Free energy of the Ising antiferromagnet in a field on the triangular lattice

The infinite triangular lattice has a site at each integer (x,y). Bonds join sites that differ by (1,0), (0,1) or (1,−1). Each site has a spin + or −, and δᵢⱼ is 1 for equal spins and 0 otherwise, while uᵢ is 1 for + and 0 for −. The Boltzmann weight has a factor (3/4)^δᵢⱼ for each bond and (5/2)^uᵢ for each site. Up to a shift of the energy's zero, that is H = −ΣJσᵢσⱼ − hΣσᵢ with βJ = −0.144 and βh = 0.458. Z sums these weights on a box of N sites with free boundaries. Bound p = lim (ln Z)/N, which is −βf per site.

Bounds are rounded outwards (lower ones down, upper ones up). Gaps and percentages come from the printed numbers.

Give the states +, − independent probabilities (5/8, 3/8) on every site. By Gibbs–Bogoliubov, p is at least any state's entropy plus its mean log weight, here 0.6616 + (51/32) ln(3/4) + (5/8) ln(5/2), so p ≥ 0.7757.

Order the sites by y, then x, and write the weight as a product of one factor W per site, which depends on that site and on a few earlier ones, its shield. Summing over the last site turns its W into a number R(shield), and so on backwards, so each site multiplies Z by between min R and max R. Moving a positive factor from some sites in one W to their translates in another leaves p unchanged, and can make R more even. Site 0 is the origin, and its shield is the first k of 1, 2, … = (−1,0), (1,−1), (0,−1), (2,−1), (3,−1), (−2,0), (4,−1), (−3,0), (5,−1), (−4,0), (6,−1), (−5,0).

With nothing moved, only the sites that interact with site 0 matter.
W = (3/4)^(δ₀₁ + δ₀₂ + δ₀₃) · (5/2)^u₀, so R(+++) = 135/128 + 1 = 263/128, R(++−) = R(+−+) = R(−++) = 45/32 + 3/4 = 69/32, R(+−−) = R(−+−) = R(−−+) = 15/8 + 9/16 = 39/16, R(−−−) = 5/2 + 27/64 = 187/64.
Hence 263/128 ≤ e^p ≤ 187/64, and 0.720 ≤ p ≤ 1.073.

At k = 3, move factors from 1,3 to 0,2; 2,3 to 0,1; 1 to 0; 2 to 0 and 3 to 0.
W = (3/4)^(δ₀₁ + δ₀₂ + δ₀₃) · (5/2)^u₀ · (28/27)^(δ₀₁ + δ₀₂ − δ₁₃ − δ₂₃) · (12/13)^(2u₀ − u₁ − u₂) · (21/23)^(u₀ − u₃), so R(+++) = 1.055 + 1.195 = 2.250, R(++−) = 1.381 + 0.880 = 2.261, R(+−+) = R(−++) = 1.298 + 0.890 = 2.188, R(+−−) = R(−+−) = 1.5803 + 0.6094 ≈ 2.190, R(−−+) = 1.5976 + 0.6626 ≈ 2.260, R(−−−) = 1.8085 + 0.4219 ≈ 2.230.
Hence, rounding outwards, 2.187 ≤ e^p ≤ 2.262, and 0.782 ≤ p ≤ 0.817.

Next, arbitrary moved factors are optimized for each side separately, the lower one by a local search. The upper bound is then the Markov entropy decomposition, which replaces the entropy per site by that of a site given its shield. Gaps are relative to Δ = p − 0.7198, the gain over uniformly random states, which is 0.0793 at the midpoint of the best bounds.
k | shield states | p ≥ | p ≤ | gap/Δ | time
3 | 8 | 0.790 | 0.813 | 29% | 0.2 s
4 | 16 | 0.7974 | 0.8010 | 4.5% | 0.1 s
5 | 32 | 0.7974 | 0.8003 | 3.7% | 0.1 s
6 | 64 | 0.79887 | 0.79925 | 0.48% | 0.1 s
8 | 256 | 0.799056 | 0.799088 | 0.040% | 0.2 s
10 | 1,024 | 0.7990708 | 0.7990729 | 0.0026% | 1 s
12 | 4,096 | 0.79907174 | 0.79907189 | 0.00019% | 25 s

Adding (−2,0) at k = 6 divides the gap by 7.6, while adding (3,−1) at k = 5 removes 19% of it. The Bethe approximation, 0.8031, lies 5.1% of Δ above the best upper bound. At k = 8, the upper bound is 1.073 with nothing moved, 0.8548 with one-site factors, 0.799573 with pairs, 0.799100 with triples and 0.799088 with four-site factors, as with all factors.

The local distribution that attains the k = 12 upper bound has, uncertified, ⟨δᵢⱼ⟩ = 0.477 and ⟨uᵢ⟩ = 0.616, against 0.531 and 0.625 in the product state. With the weight (5/2)^(uᵢ) changed to w^(uᵢ), the bounds on p are these.
w | product state ≥ | k = 8 ≥ | k = 8 ≤
4/3 | 0.410 | 0.436772 | 0.436811
5/3 | 0.534 | 0.559668 | 0.559705
2 | 0.640 | 0.664755 | 0.664790
5/2 | 0.775 | 0.799056 | 0.799088
3 | 0.890 | 0.913395 | 0.913423
4 | 1.082 | 1.102125 | 1.102146
6 | 1.368 | 1.385039 | 1.385052